An atom without the Pauli principle: 3 bosons around a charge 9

In atomic units and in the continuum, three bosons of unit mass around a fixed charge 9 have H = Σ (pᵢ²/2 − 9/rᵢ) + Σ 1/rᵢⱼ, with three pairs. Bound the lowest energy E.

Final and intermediate bounds are rounded outwards (lower ones down, upper ones up), with their coefficients rounded in the safe direction. Gaps and percentages come from the printed numbers.

1. No repulsion. All 3 can be in 1s, so E ≥ −3·9²/2 = −121.5.

2. Pair projections. Let Pᵢ project particle i on e^(−9r), outside which its energy is at least −81/8. Two particles in e^(−9r) have ⟨r₁₂⟩ = 35/144, so by Cauchy–Schwarz 1/rᵢⱼ ≥ (144/35)PᵢPⱼ. With n = Σ Pᵢ,
H ≥ −243/8 − 243n/8 + (72/35)n(n − 1).
Raising n lowers this while n < 945/128, so the worst n is 3: E ≥ −243/8 − 729/8 + 432/35 = −7641/70 ≥ −109.16.

3. Hulthén screening. With v = δ/(e^(δr) − 1), 3 bosons in the potential −9v have at least S = −(3/2)(9 − δ/2)² = −243/2 + 27δ/2 − 3δ²/8. A cloud with potential Q(1/r − v) turns p²/2 − 9/r into Q/9 of the screened operator plus 1 − Q/9 of the bare one, and each is filled separately. The kernel w = 1/r − v has a positive Fourier transform (Mathieu's inequality), and w(0) = δ/2. So the w-energy of 3 unit charges and a central −Q, self-energies included, isn't negative: Σ 1/rᵢⱼ ≥ QΣ w(rᵢ) − (3 + Q²)δ/4. Here and below, the rows show the best Q from a scan of integers, and a few others.
Q = 1: E ≥ (1/9)S − (8/9)·121.5 − (3/4 + 1/4)δ ≥ −121.5 + 0.5δ − 0.04167δ², at least −120.01 for δ = 6.
Q = 2: E ≥ (2/9)S − (7/9)·121.5 − (3/4 + 4/4)δ ≥ −121.5 + 1.25δ − 0.08334δ², at least −116.82 for δ = 7.5.
Q = 3: E ≥ (1/3)S − (2/3)·121.5 − (3/4 + 9/4)δ ≥ −121.5 + 1.5δ − 0.125δ², at least −117 for δ = 6.

4. Onsager's inequality with a fitted potential. The kernel (1 − e^(−μr))/r < 1/r is positive definite, and completing its square about a potential u(r)/r with u(0) = 0 gives Σ 1/rᵢⱼ ≥ Σ u(rᵢ)/rᵢ − ½∫(u′² + u″²/μ²)dr − 3μ/2. Choose a positive orbital φ with the cusp 9, and read off the Φ = u/r that makes it the ground state of p²/2 − 9/r + Φ. The rows are at and near φ's optimized power.
For φ = y^0.2·e^(−8.6r) with y = 1/(1 + 2r), the level is −36.98 and Φ = 4.24y + 0.48y². Then u′ = 3.76y² + 0.96y³, u″ = −2(7.52y³ + 2.88y⁴) and dr = −dy/(2y²), so
∫u′² = (3.76²/3 + 3.76·0.48 + 0.8·0.48²)/2 ≤ 3.351, ∫u″² = 2·(0.8·3.76² + 4·3.76·0.48 + 36·0.48²/7) ≤ 39.43,
and μ = 3 gives E ≥ −3·36.98 − 3.351/2 − 39.43/(2·3²) − 4.5 ≥ −119.31.
For φ = y^0.5·e^(−8.25r) with y = 1/(1 + 1.5r), the level is −34.03125 and Φ = 7.3125y + 0.84375y². Then u′ = 6.46875y² + 1.6875y³, u″ = −1.5(12.9375y³ + 5.0625y⁴) and dr = −dy/(1.5y²), so
∫u′² = (6.46875²/3 + 6.46875·0.84375 + 0.8·0.84375²)/1.5 ≤ 13.32, ∫u″² = 1.5·(0.8·6.46875² + 4·6.46875·0.84375 + 36·0.84375²/7) ≤ 88.46,
and μ = 4 gives E ≥ −3·34.03125 − 13.32/2 − 88.46/(2·4²) − 6 ≥ −117.52.
For φ = y·e^(−8.3r) with y = 1/(1 + 0.7r), the level is −34.445 and Φ = 6.3y + 0.49y². Then u′ = 5.81y² + 0.98y³, u″ = −0.7(11.62y³ + 2.94y⁴) and dr = −dy/(0.7y²), so
∫u′² = (5.81²/3 + 5.81·0.49 + 0.8·0.49²)/0.7 ≤ 20.42, ∫u″² = 0.7·(0.8·5.81² + 4·5.81·0.49 + 36·0.49²/7) ≤ 27.74,
and μ = 2.6 gives E ≥ −3·34.445 − 20.42/2 − 27.74/(2·2.6²) − 3.9 ≥ −119.50.

5. A trial state. All 3 in e^(−ζr), where ⟨1/r₁₂⟩ = 5ζ/8, have ⟨H⟩ = 3ζ²/2 − 27ζ + 15ζ/8. At ζ = 67/8, E ≤ −3·(67/8)²/2 = −13467/128 ≤ −105.21.

Result: −109.16 ≤ E ≤ −105.21. Relative to the trial energy's rise above step 1, 16.29, the gaps are 24.2% (pair projections), 71.3% (Onsager, Hulthén cloud) and 75.6% (Onsager, fitted orbital). The best product state has −105.29 (uncertified), 3.87 above the lower bound and 0.08 below the upper. For the power 0.5, the terms in μ come to about 8.76, or 71.2% of that bound's gap of 12.31.

Second case. Three bosons of unit mass around a fixed charge 18 have H = Σ (pᵢ²/2 − 18/rᵢ) + Σ 1/rᵢⱼ, with three pairs.

1. No repulsion. All 3 can be in 1s, so E ≥ −3·18²/2 = −486.

2. Pair projections. Let Pᵢ project particle i on e^(−18r), outside which its energy is at least −81/2. Two particles in e^(−18r) have ⟨r₁₂⟩ = 35/288, so by Cauchy–Schwarz 1/rᵢⱼ ≥ (288/35)PᵢPⱼ. With n = Σ Pᵢ,
H ≥ −243/2 − 243n/2 + (144/35)n(n − 1).
Raising n lowers this while n < 945/64, so the worst n is 3: E ≥ −243/2 − 729/2 + 864/35 = −16146/35 ≥ −461.32.

3. Hulthén screening. With v = δ/(e^(δr) − 1), 3 bosons in the potential −18v have at least S = −(3/2)(18 − δ/2)² = −486 + 27δ − 3δ²/8.
Q = 1: E ≥ (1/18)S − (17/18)·486 − (3/4 + 1/4)δ ≥ −486 + 0.5δ − 0.02084δ², at least −483.01 for δ = 12.
Q = 2: E ≥ (1/9)S − (8/9)·486 − (3/4 + 4/4)δ ≥ −486 + 1.25δ − 0.04167δ², at least −476.63 for δ = 15.
Q = 3: E ≥ (1/6)S − (5/6)·486 − (3/4 + 9/4)δ ≥ −486 + 1.5δ − 0.0625δ², at least −477 for δ = 12.

4. Onsager's inequality with a fitted potential. The kernel (1 − e^(−μr))/r < 1/r is positive definite, and completing its square about a potential u(r)/r with u(0) = 0 gives Σ 1/rᵢⱼ ≥ Σ u(rᵢ)/rᵢ − ½∫(u′² + u″²/μ²)dr − 3μ/2.
For φ = y^0.1·e^(−17.6r) with y = 1/(1 + 4r), the level is −154.88 and Φ = 8.64y + 0.88y². Then u′ = 7.76y² + 1.76y³, u″ = −4(15.52y³ + 5.28y⁴) and dr = −dy/(4y²), so
∫u′² = (7.76²/3 + 7.76·0.88 + 0.8·0.88²)/4 ≤ 6.881, ∫u″² = 4·(0.8·7.76² + 4·7.76·0.88 + 36·0.88²/7) ≤ 317.9,
and μ = 6 gives E ≥ −3·154.88 − 6.881/2 − 317.9/(2·6²) − 9 ≥ −481.50.
For φ = y^0.24·e^(−17.28r) with y = 1/(1 + 3r), the level is −149.2992 and Φ = 14.6016y + 1.3392y². Then u′ = 13.2624y² + 2.6784y³, u″ = −3(26.5248y³ + 8.0352y⁴) and dr = −dy/(3y²), so
∫u′² = (13.2624²/3 + 13.2624·1.3392 + 0.8·1.3392²)/3 ≤ 25.95, ∫u″² = 3·(0.8·13.2624² + 4·13.2624·1.3392 + 36·1.3392²/7) ≤ 663.0,
and μ = 8 gives E ≥ −3·149.2992 − 25.95/2 − 663.0/(2·8²) − 12 ≥ −478.06.
For φ = y^0.5·e^(−17.35r) with y = 1/(1 + 1.3r), the level is −150.51125 and Φ = 12.1225y + 0.63375y². Then u′ = 11.48875y² + 1.2675y³, u″ = −1.3(22.9775y³ + 3.8025y⁴) and dr = −dy/(1.3y²), so
∫u′² = (11.48875²/3 + 11.48875·0.63375 + 0.8·0.63375²)/1.3 ≤ 39.70, ∫u″² = 1.3·(0.8·11.48875² + 4·11.48875·0.63375 + 36·0.63375²/7) ≤ 177.9,
and μ = 5 gives E ≥ −3·150.51125 − 39.70/2 − 177.9/(2·5²) − 7.5 ≥ −482.45.

5. A trial state. All 3 in e^(−ζr), where ⟨1/r₁₂⟩ = 5ζ/8, have ⟨H⟩ = 3ζ²/2 − 54ζ + 15ζ/8. At ζ = 139/8, E ≤ −3·(139/8)²/2 = −57963/128 ≤ −452.83.

Result: −461.32 ≤ E ≤ −452.83. Relative to the trial energy's rise above step 1, 33.17, the gaps are 25.6% (pair projections), 71.8% (Onsager, Hulthén cloud) and 76.1% (Onsager, fitted orbital). The best product state has −452.92 (uncertified). For the power 0.24, the terms in μ come to about 17.18, or 68.1% of that bound's gap of 25.23.